Eight particles with a power-law potential in two dimensions: the lowest level of each permutation symmetry

Eight particles of equal mass move in the two-dimensional continuum at zero total momentum, with H = Σpᵢ²/2m + Σv(rᵢⱼ) over 28 pairs and v(r) = r⁶. Units are ħ = m = 1. Functions of their positions are sorted by Young diagrams, from the symmetric [8] to the antisymmetric [1,1,1,1,1,1,1,1]. Bound the bottom E of the spectrum for each diagram with at most four rows. Which orderings follow?

Bounds and ranges are rounded outwards (lower ends down, upper ends up). Gaps come from the printed numbers.

Pairs. At zero total momentum H is the sum over pairs of ap² + v with a = 2/8 (Hall–Post), so an even pair is above that operator's lowest even level, and an odd pair above its lowest odd one. These are at least 0.922 and 2.226. On average, even pairs outnumber odd ones by the diagram's content, Σ(column − row).
Stars. H is also half the sum, over each choice of a central particle, of the others moving independently around it in ap² + v with a = 1/7 (Lévy-Leblond). They must fill its levels as if each column of the diagram were one kind of fermion. Let Fₙ be the sum of the lowest n states; labels such as 1p count the levels within a partial wave. A column of length n then contributes [(8 − n)Fₙ + nFₙ₋₁]/2. The lowest states are at or above 0.606 (1s), 1.463 (1p ×2) and 2.514 (1d ×2).
diagram | content | even, odd pairs | pairs: E ≥
[8] | 28 | 28, 0 | 25.81
[7,1] | 20 | 24, 4 | 31.03
[6,2] | 14 | 21, 7 | 34.94
[6,1,1] | 12 | 20, 8 | 36.24
[5,3] | 10 | 19, 9 | 37.55
[5,2,1] | 7 | 17.5, 10.5 | 39.50
[5,1,1,1] | 4 | 16, 12 | 41.46
[4,4] | 8 | 18, 10 | 38.85
[4,3,1] | 4 | 16, 12 | 41.46
[4,2,2] | 2 | 15, 13 | 42.76
[4,2,1,1] | 0 | 14, 14 | 44.07
[3,3,2] | 0 | 14, 14 | 44.07
[3,3,1,1] | −2 | 13, 15 | 45.37
[3,2,2,1] | −4 | 12, 16 | 46.68
[2,2,2,2] | −8 | 10, 18 | 49.28
Stars beat pairs for none of these; for [2,2,2,2] they give 4 F₄ + 4 F₃ ≥ 38.31.

Upper bounds come from one determinant for each column, a product that has exactly that symmetry because the columns fill nested sets of oscillator orbitals, the lowest being exp(−r²/2s), filled in the order x, y, xx, xy, …. With Q quanta, their internal kinetic energy is (Q + 7)/2s, and their potential energy is a sum of Talmi integrals Iₖ, the means of v in the densities r²ᵏ exp(−r²/2s). As v is convex in r², any tangent α + λr² lies below it, and that solvable problem bounds E from the same side (envelope theory). The gap to the best lower bound is relative to the trial state's kinetic energy.
diagram | Q | ⟨V⟩ | s | E ≤ | envelope: E ≥ | gap
[8] | 0 | 28I₀ | 0.172 | 27.19 | 17.37 | 6.8%
[7,1] | 1 | 24I₀ + 4I₁ | 0.162 | 32.86 | 21.22 | 7.4%
[6,2] | 2 | (83/4)I₀ + (13/2)I₁ + (3/4)I₂ | 0.155 | 38.73 | 25.32 | 13%
[6,1,1] | 2 | 20I₀ + 8I₁ | 0.157 | 38.33 | 25.32 | 7.3%
[5,3] | 3 | (73/4)I₀ + (15/2)I₁ + (9/4)I₂ | 0.149 | 44.80 | 29.66 | 22%
[5,2,1] | 3 | 17I₀ + 10I₁ + I₂ | 0.151 | 44.19 | 29.66 | 14%
[5,1,1,1] | 4 | (31/2)I₀ + (45/4)I₁ − I₂ + (9/4)I₃ | 0.141 | 51.86 | 34.21 | 27%
[4,4] | 4 | (33/2)I₀ + 7I₁ + (9/2)I₂ | 0.144 | 51.03 | 34.21 | 32%
[4,3,1] | 4 | (59/4)I₀ + (21/2)I₁ + (11/4)I₂ | 0.146 | 50.26 | 34.21 | 23%
[4,2,2] | 4 | 14I₀ + 12I₁ + 2I₂ | 0.147 | 49.92 | 34.21 | 19%
[4,2,1,1] | 5 | (209/16)I₀ + (209/16)I₁ − (21/16)I₂ + (51/16)I₃ | 0.138 | 58.11 | 38.99 | 32%
[3,3,2] | 5 | 12I₀ + 12I₁ + 4I₂ | 0.143 | 56.00 | 38.99 | 28%
[3,3,1,1] | 6 | (91/8)I₀ + (107/8)I₁ − (7/8)I₂ + (33/8)I₃ | 0.134 | 64.52 | 43.96 | 39%
[3,2,2,1] | 6 | (83/8)I₀ + (117/8)I₁ − (3/8)I₂ + (27/8)I₃ | 0.136 | 63.81 | 43.96 | 36%
[2,2,2,2] | 8 | (489/64)I₀ + (255/16)I₁ − (37/32)I₂ + (63/16)I₃ + (105/64)I₄ | 0.128 | 78.33 | 54.49 | 41%

What follows. The bounds order 57 of the 105 pairs of diagrams, through chains of these steps: [8] is below [7,1]; [7,1] is below [6,2], [6,1,1] and [5,3]; [6,2] and [6,1,1] are below [5,2,1], [5,1,1,1], [4,4], [4,3,1], [4,2,2], [4,2,1,1] and [3,3,2]; [5,3] and [5,2,1] are below [3,3,1,1], [3,2,2,1] and [2,2,2,2]; [5,1,1,1], [4,4], [4,3,1] and [4,2,2] are below [2,2,2,2]. Among them is [6,1,1] < [4,4], where neither diagram comes from the other by moving boxes downwards. The step from [8] to [7,1] costs between 3.8 and 7.1.